One electron on the bare nuclei of H₃ClSi (SMILES [SiH3]Cl)

The 5 nuclei of H₃ClSi are fixed by this idealized Z-matrix, in bohr and degrees:
Si1
Cl2 Si1 3.85
H3 Si1 2.8 Cl2 108
H4 Si1 2.8 Cl2 108 H3 120
H5 Si1 2.8 Cl2 108 H3 −120
One nonrelativistic electron in ℝ³ has H = −½Δ − Σ Zᵢ/rᵢ in atomic units. We enclose the deepest levels of this ion, H₃ClSi³³⁺.

Bounds are rounded outwards (lower ones down, upper ones up). Percentages come from the printed numbers.

Near a nucleus Z, the other 4 attract by Φ + U₁ + U₂ + …, where the multipole Uₗ has the angular mean square (Mₗrˡ)²/(2l+1), so M₁ is the field. Its 1s level should be near e = −Z²/2 − Φ. Distances are shown rounded, but all sums use them unrounded.
Si1: Φ = 17/3.85 + 3×1/2.8 ≈ 5.487, so e ≈ −103.487. The fields, 1.1 from Cl2, 0.13 from H3, 0.13 from H4 and 0.13 from H5, combine to M₁ = 1.03; M₂ = 0.249 and M₃ = 0.102.
Cl2: Φ = 14/3.85 + 3×1/5.42 ≈ 4.190, so e ≈ −148.690. The fields, 0.94 from Si1, 0.034 from H3, 0.034 from H4 and 0.034 from H5, combine to M₁ = 1.03; M₂ = 0.257 and M₃ = 0.065.

Cutting space into disjoint balls and their exterior, with Neumann conditions, lowers every level. For a nucleus alone in a ball of radius d, the slopes of hydrogen's regular s and p solutions at Zd give floors, in units of Z²: Cl (d = 0.9) has its first two levels above −0.501×289 and −0.126×289; Si (d = 1) has its first two levels above −0.501×196 and −0.127×196; H (d = 0.6) has no level under −2.557. In Cl2's ball the others attract by at most Σ Z/(distance − 0.9) ≈ 14/2.95 + 3×1/4.52, which rounds up to 5.5. The exterior's potential is harmonic, so it is lowest on some ball's surface. For each ball, here are that attraction, the floors under its first two levels, and the floor under the potential on its surface.
ball | others | first | second | surface
Si1 | 7.7 | −105.9 | −32.6 | −21.7
Cl2 | 5.5 | −150.3 | −42.0 | −24.4
H3 (the worst H) | 10.4 | −13.0 | – | −12.1
So at most 2 levels lie under ρ = −42, set by Cl2's second level, and the ground energy is at least −150.3, against −578 for the united atom.

With that count, Temple's lower bound lies about σ²/(−42 − e) under the energy of a trial function with variance σ². A plain 1s has σ² ≈ M₁²/Z² + 9M₂²/2Z⁴ + 45M₃²/Z⁶. The factor 1 + Σ Uₗ(1/(lZ²) + r/((l+1)Z)), over l ≤ L, cancels those multipoles and gains about 9M₁²/4Z⁴ + 15M₂²/2Z⁶ + 525M₃²/8Z⁸.
Si1: σ² ≈ 1.03²/196 + 0.249²/8537 + 0.102²/167323 ≈ 0.0054, and with every remainder bounded it is at most 0.0055, costing 0.0055/61.5 = 8.9×10⁻⁵. Polarizing gains 6.2×10⁻⁵ + 6.2×10⁻⁸ + 4.6×10⁻¹⁰, and leaves σ² ≤ 8.0×10⁻⁶, 9.6×10⁻⁸, 2.9×10⁻⁸ for L = 1, 2, 3.
Cl2: σ² ≈ 1.03²/289 + 0.257²/18560 + 0.065²/536390 ≈ 0.0037, and with every remainder bounded it is at most 0.0038, costing 0.0038/107 = 3.6×10⁻⁵. Polarizing gains 2.9×10⁻⁵ + 2.1×10⁻⁸ + 4.0×10⁻¹¹, and leaves σ² ≤ 3.8×10⁻⁶, 1.5×10⁻⁸, 6.0×10⁻⁹ for L = 1, 2, 3.

Lehmann's method treats the 2 functions together: if (H−λ)(H−ρ) is negative on the span of m of them, m levels lie between λ and ρ. Terms between sites are bounded by Cauchy–Schwarz. This and Ritz's upper bounds take 0.2 s of interval arithmetic. The table has each level's enclosure without polarization, its widths before rounding as L grows, and the best enclosure.
level | near | L=0 | widths at L=1, 2, 3 | best | width/Φ
1 | Cl2 | [−148.690390, −148.690354] | 4×10⁻⁸, 1×10⁻¹⁰, 6×10⁻¹¹ | [−148.690383730, −148.690383729] | 2×10⁻⁸%
2 | Si1 | [−103.487102, −103.487012] | 1×10⁻⁷, 2×10⁻⁹, 4×10⁻¹⁰ | [−103.487075034, −103.487075033] | 2×10⁻⁸%

To more digits Si1's e is in [−103.4870130, −103.4870129], so level 2 lies between 6.20×10⁻⁵ and 6.22×10⁻⁵ below it. The balls' −150.3 was 1.1% too low.